Where the heavier nuclei go in HeH₄⁵⁺ as an uneven chain

Sites 1–5 are fixed on the z axis at 0, 1.05, 1.75, 2.8 and 3.85. Arrangement I has He on 1; II has He on 2; III has He on 3; IV has He on 4; V has He on 5. The other sites hold protons. An electron in ℝ³ has H = −½Δ − Σ Zᵢ/rᵢ in atomic units, Zᵢ being the 5 charges and rᵢ its distances to them. How do I, II, III, IV and V rank by the ground energy E, and by E + U with the nuclear repulsion U?

Bounds are rounded outwards (lower ones down, upper ones up). Differences and the percentage come from the printed bounds.

First, each one's point group, its repulsion, and the upper bound from an atomic orbital exp(−Zᵢrᵢ) on the best site:
I (C∞v): U = 1/0.7 + 4/1.05 + 3/1.75 + 1/2.1 + 3/2.8 + 2/3.85 is in [9.0194, 9.0195]. Site 1 feels the potential 1/1.05 + 1/1.75 + 1/2.8 + 1/3.85 ≈ 2.14, and gives E ≤ −4.09.
II (C∞v): U = 2/0.7 + 4/1.05 + 3/1.75 + 1/2.1 + 3/2.8 + 1/3.85 is in [10.1883, 10.1884]. Site 2 feels the potential 1/0.7 + 1/1.05 + 1/1.75 + 1/2.8 ≈ 3.31, and gives E ≤ −5.05.
III (C∞v): U = 2/0.7 + 4/1.05 + 3/1.75 + 2/2.1 + 2/2.8 + 1/3.85 is in [10.3073, 10.3074]. Site 3 feels the potential 1/0.7 + 1/1.05 + 1/1.75 + 1/2.1 ≈ 3.43, and gives E ≤ −5.17.
IV (C∞v): U = 1/0.7 + 5/1.05 + 3/1.75 + 1/2.1 + 3/2.8 + 1/3.85 is in [9.7121, 9.7122]. Site 4 feels the potential 2/1.05 + 1/1.75 + 1/2.8 ≈ 2.83, and gives E ≤ −4.74.
V (C∞v): U = 1/0.7 + 4/1.05 + 2/1.75 + 2/2.1 + 3/2.8 + 2/3.85 is in [8.9242, 8.9243]. Site 5 feels the potential 1/1.05 + 1/2.1 + 1/2.8 + 1/3.85 ≈ 2.05, and gives E ≤ −4.00.

By Lieb's monotonicity theorem, E can't fall if none of the 10 distances shrinks. No matching of equal nuclei does that for any two of I, II, III, IV and V.

Write E = −k²/2. Relative to −½Δ + k²/2, each k/rᵢ has the eigenvalue 1/n on the nth shell of Sturmians (hydrogen orbitals with exponent k) about its site. Raising these to 1/(N+1) past shell N can only strengthen the attraction, and dropping them only weaken it, so finite matrices enclose E (Birman–Schwinger). The table has these enclosures, and how many of the 10 pairs they order.
N | I | II | III | IV | V | by E | by E+U | time
2 | [−5.77, −3.27] | [−6.26, −3.91] | [−6.26, −3.93] | [−5.91, −3.56] | [−5.74, −3.08] | 0 | 0 | 0.2 s
4 | [−4.74, −4.06] | [−5.45, −4.79] | [−5.48, −4.90] | [−5.08, −4.51] | [−4.61, −3.90] | 4 | 0 | 0.2 s
6 | [−4.56, −4.33] | [−5.31, −5.09] | [−5.37, −5.21] | [−4.96, −4.77] | [−4.40, −4.16] | 8 | 5 | 0.2 s
8 | [−4.509, −4.418] | [−5.266, −5.179] | [−5.342, −5.276] | [−4.921, −4.847] | [−4.344, −4.246] | 10 | 8 | 0.3 s
12 | [−4.487, −4.458] | [−5.248, −5.221] | [−5.328, −5.306] | [−4.904, −4.880] | [−4.320, −4.287] | 10 | 10 | 0.5 s

With the best bounds above, the differences in E are II − III in [0.058, 0.107], IV − II in [0.317, 0.368], I − IV in [0.393, 0.446] and V − I in [0.138, 0.200]. So III < II < IV < I < V. The widest enclosure is 3.3% of the least difference between III and V, 0.986. The differences in E + U are V − I in [0.042, 0.105], IV − V in [0.170, 0.228], II − IV in [0.108, 0.160] and III − II in [0.011, 0.062]. So I < V < IV < II < III. I beats V although its nuclei repel more.